Building the Kantorovich potential of three electrons on 9 sites of a triangular lattice

A finite lattice model has three electrons, at most one per site. Along two unit vectors at 60°, the sites are A (2,0), B (0,1), C (1,1), D (0,2), E (1,2), F (0,3), G (1,3), H (0,4), J (0,5):

     A
  B C
   D E
    F G
     H
      J

The gate-screened pair energy 100(1/r − 1/√(r² + 9)) is rounded to w = 68, 29, 22, 13, 10, 7, 6, 5, 4 at squared distances r² = 1, 3, 4, 7, 9, 12, 13, 16, 19. The mean occupations are ρ = A 0.3, B 0.4, C 0.6, D 0.5, E 0.1, F 0.3, G 0.3, H 0.3, J 0.2. A plan is a mixture of configurations (lists of occupied sites) with these means, and V is the least mean repulsion of any plan. No quantum state with these occupations has less.

The pair energies are
   B  C  D  E  F  G  H  J
A 29 68 22 29 13 13  7  4
B    68 68 29 22 13 10  5
C       68 68 29 22 13  6
D          68 68 29 22 10
E             68 68 29 13
F                68 68 22
G                   68 29
H                      68

Given any potential u on the sites, call a configuration's repulsion minus its sum of u its net energy. If c is the lowest of the 84 net energies, averaging gives V ≥ c + Σ u_i ρ_i. Start from the Hartree potential Σ_{j≠i} w_ij ρ_j, rounded: u = A 77, B 101, C 109, D 119, E 147, F 116, G 90, H 82, J 49. The lowest is BEH, with c = 68 − 101 − 147 − 82 = −262, so V ≥ −262 + 299.3 = 37.3.

If every lowest configuration has at most k electrons in a set S, but ρ(S) > k, raising u on S by δ gains δ(ρ(S) − k), until a fuller configuration ties. Each step scans many sets for an S with a large gain. It lists the configurations that are lowest, then one that ties with them soonest and its present net energy.
1. S = CDFG has ρ = 1.7 but gets none from BEH. BEF has 1 there, at 119 − 101 − 147 − 116 = −245, so δ = 17. Now u = (77, 101, 126, 136, 147, 133, 107, 82, 49), c = −262, V ≥ 66.2.
2. S = BCDJ has ρ = 1.7 but gets 1 from BEF, BEH. CFJ has 2 there, at 57 − 126 − 133 − 49 = −251, so δ = 11. Now u = (77, 112, 137, 147, 147, 133, 107, 82, 60), c = −273, V ≥ 73.9.
3. S = ABCDFH has ρ = 2.4 but gets 2 from BEF, BEH, CFJ. BCF has 3 there, at 119 − 112 − 137 − 133 = −263, so δ = 10. Now u = (87, 122, 147, 157, 147, 143, 107, 92, 60), c = −293, V ≥ 77.9.
4. S = ABDJ has ρ = 1.4 but gets 1 from BCF, BEF, BEH, CDH, CFJ. ABF has 2 there, at 64 − 87 − 122 − 143 = −288, so δ = 5. Now u = (92, 127, 147, 162, 147, 143, 107, 92, 65), c = −298, V ≥ 79.9.
5. S = ABCGHJ has ρ = 2.1 but gets at most 2 from ABF, BCF, BEF, BEH, CDH, CFJ. BCG has 3 there, at 103 − 127 − 147 − 107 = −278, so δ = 20. Now u = (112, 147, 167, 162, 147, 143, 127, 112, 85), c = −338, V ≥ 81.9.
6. S = BDJ has ρ = 1.1 but gets 1 from ABF, BCF, BCG, BEH, CDH, CFJ. BEJ has 2 there, at 47 − 147 − 147 − 85 = −332, so δ = 6. Now u = (112, 153, 167, 168, 147, 143, 127, 112, 91), c = −344, V ≥ 82.5.
7. S = DEFG has ρ = 1.2 but gets 1 from ABF, BCF, BCG, BEH, BEJ, CDH, CFJ. ADG has 2 there, at 64 − 112 − 168 − 127 = −343, so δ = 1. Now u = (112, 153, 167, 169, 148, 144, 128, 112, 91), c = −345, V ≥ 82.7.

The lowest configurations can now be mixed into ρ, and such a plan attains the bound:
probability | configuration | repulsion | sum of u
0.3 | CDH | 68 + 13 + 22 = 103 | 448
0.2 | ABF | 29 + 13 + 22 = 64 | 409
0.1 | ADG | 22 + 13 + 29 = 64 | 409
0.1 | BCG | 68 + 13 + 22 = 103 | 448
0.1 | BEJ | 29 + 5 + 13 = 47 | 392
0.1 | CDG | 68 + 22 + 29 = 119 | 464
0.1 | CFJ | 29 + 6 + 22 = 57 | 402
Hence V = 0.3·103 + 0.2·64 + 0.1·64 + 0.1·103 + 0.1·47 + 0.1·119 + 0.1·57 = 82.7, which is 66.96 below the mean field, Σ_{i<j} w_ij ρ_i ρ_j = 149.66. Relative to that 66.96, the gap was 68% initially, 13% after step 2, 4.2% after step 4 and 0.30% after step 6.